Three electrons in a lattice of three wells, in one dimension

Three electrons (ħ = m = 1) move in the continuum between hard walls at x = ±3, in the potential v(x) = −cos(πx). They have the softened Coulomb repulsion w(r) = 2/√(r² + 1). E is the lowest doublet, and E′ the lowest quartet.

Bounds, including those on w, one-electron levels and Onsager's cost, are rounded outwards (lower ones down, upper ones up). Gaps and the percentage recovered come from the printed numbers.

The lowest one-electron levels are:
orbital | free wavenumber | energy to first order in v | certified at least
1 | (1/6)π | 0.137 + 0 | 0.025
2 | (1/3)π | 0.548 + 0 | 0.379
3 | (1/2)π | 1.234 − 0.500 | 0.709
4 | (2/3)π | 2.193 + 0 | 2.310
5 | (5/6)π | 3.427 + 0 | 3.480
Dropping w gives E ≥ 2 × 0.025 + 0.379 = 0.429, and w ≥ w(6) ≥ 0.328 for each of three pairs raises that to 1.413.

Onsager: w is positive definite, so the three electrons with countercharges 1, 0.9 and 1 at −2, 0 and 2 have energy ≥ 0, self-terms included. In place of their repulsion, v gains w(|x + 2|) + 0.9w(|x|) + w(|x − 2|), at a cost of ½(3 + 1² + 0.9² + 1²)w(0) + 1.8w(2) + w(4) ≤ 7.906. The new levels give E ≥ 2 × 3.412 + 3.626 − 7.906 = 2.544, recovering 73% of w's effect (about 2.90).

A preliminary trial state gives E ≤ 3.33. Bazley's inequality w ≥ P[P(w + c)⁻¹P]⁻¹P − c holds for any projection P and shift c > 0. If P keeps the orbital products with energy under the cutoff 3.33 + 3c, all others stay at or above 3.33, and a finite matrix gives the bound. Projected singly, the pairs in the orbitals (1,1,2), even or odd under exchange, would trade means for harmonic means:
pair | number | ⟨w⟩ | 1/⟨1/(w + 0.5)⟩ − 0.5
(1,1) even | 1 | 1.355 | 1.229
(1,2) odd | 1.5 | 1.086 − 0.257 ≈ 0.829 | 0.772
(1,2) even | 0.5 | 1.086 + 0.257 ≈ 1.343 | 1.239
First order is about 0.429 + 1.355 + 1.5 × 0.829 + 0.5 × 1.343 ≈ 3.699. The cutoff 4.83 keeps 26 doublets and gives 3.324. The best trial state's main configurations in the first eight orbitals have these uncertified weights.
orbitals | energy | in that matrix's lowest state | in the best trial state
(1,1,2) | 2 × 0.025 + 0.379 = 0.429 | 0.7270 | 0.7248
(1,2,3) | 0.025 + 0.379 + 0.709 = 1.113 | 0.2346 | 0.2355
(2,3,3) | 0.379 + 2 × 0.709 = 1.797 | 0.0240 | 0.0249
(1,1,4) | 2 × 0.025 + 2.310 = 2.360 | 0.0090 | 0.0088
(1,2,5) | 0.025 + 0.379 + 3.480 = 3.884 | 0.0023 | 0.0022
(1,3,4) | 0.025 + 0.709 + 2.310 = 3.044 | 0.0019 | 0.0019
(3,3,4) | 2 × 0.709 + 2.310 = 3.728 | 0.0009 | 0.0010
all others | – | 0.0003 | 0.0009

Rayleigh–Ritz gives upper bounds, and gaps are relative to w's effect, 2.90.
c | cutoff | states | lower | upper | gap | time
0.5 | 4.83 | 26 | 3.3246 | 3.3321 | 0.26% | 40 ms
2 | 9.33 | 75 | 3.32807 | 3.32836 | 0.010% | 50 ms
5 | 18.33 | 222 | 3.3282691 | 3.3282768 | 0.00027% | 80 ms
At the fixed cutoff 9.33, c = 0.1 gives 3.32769, c = 1 gives 3.32795, c = 2 gives 3.32807 and c = 2.2 gives only the omitted states' 9.33 − 3 × 2.2 = 2.73. Altogether 3.3282691 ≤ E ≤ 3.3282768.

The same method encloses the other state.
state | bound without w | main orbitals and weight | lower | upper | minus E
lowest quartet | 1.113 | (1,2,3), 98% | 3.6232428 | 3.6232449 | [0.2949660, 0.2949758]

Other repulsions give:
w | E | E′ − E
0.2/√(r² + 1) | [0.75293, 0.75294] | [0.61737, 0.61739]
0.5/√(r² + 1) | [1.21796, 1.21797] | [0.53353, 0.53355]
1/√(r² + 1) | [1.95315, 1.95317] | [0.42818, 0.42821]
3/√(r² + 1) | [4.63218, 4.63219] | [0.21289, 0.21291]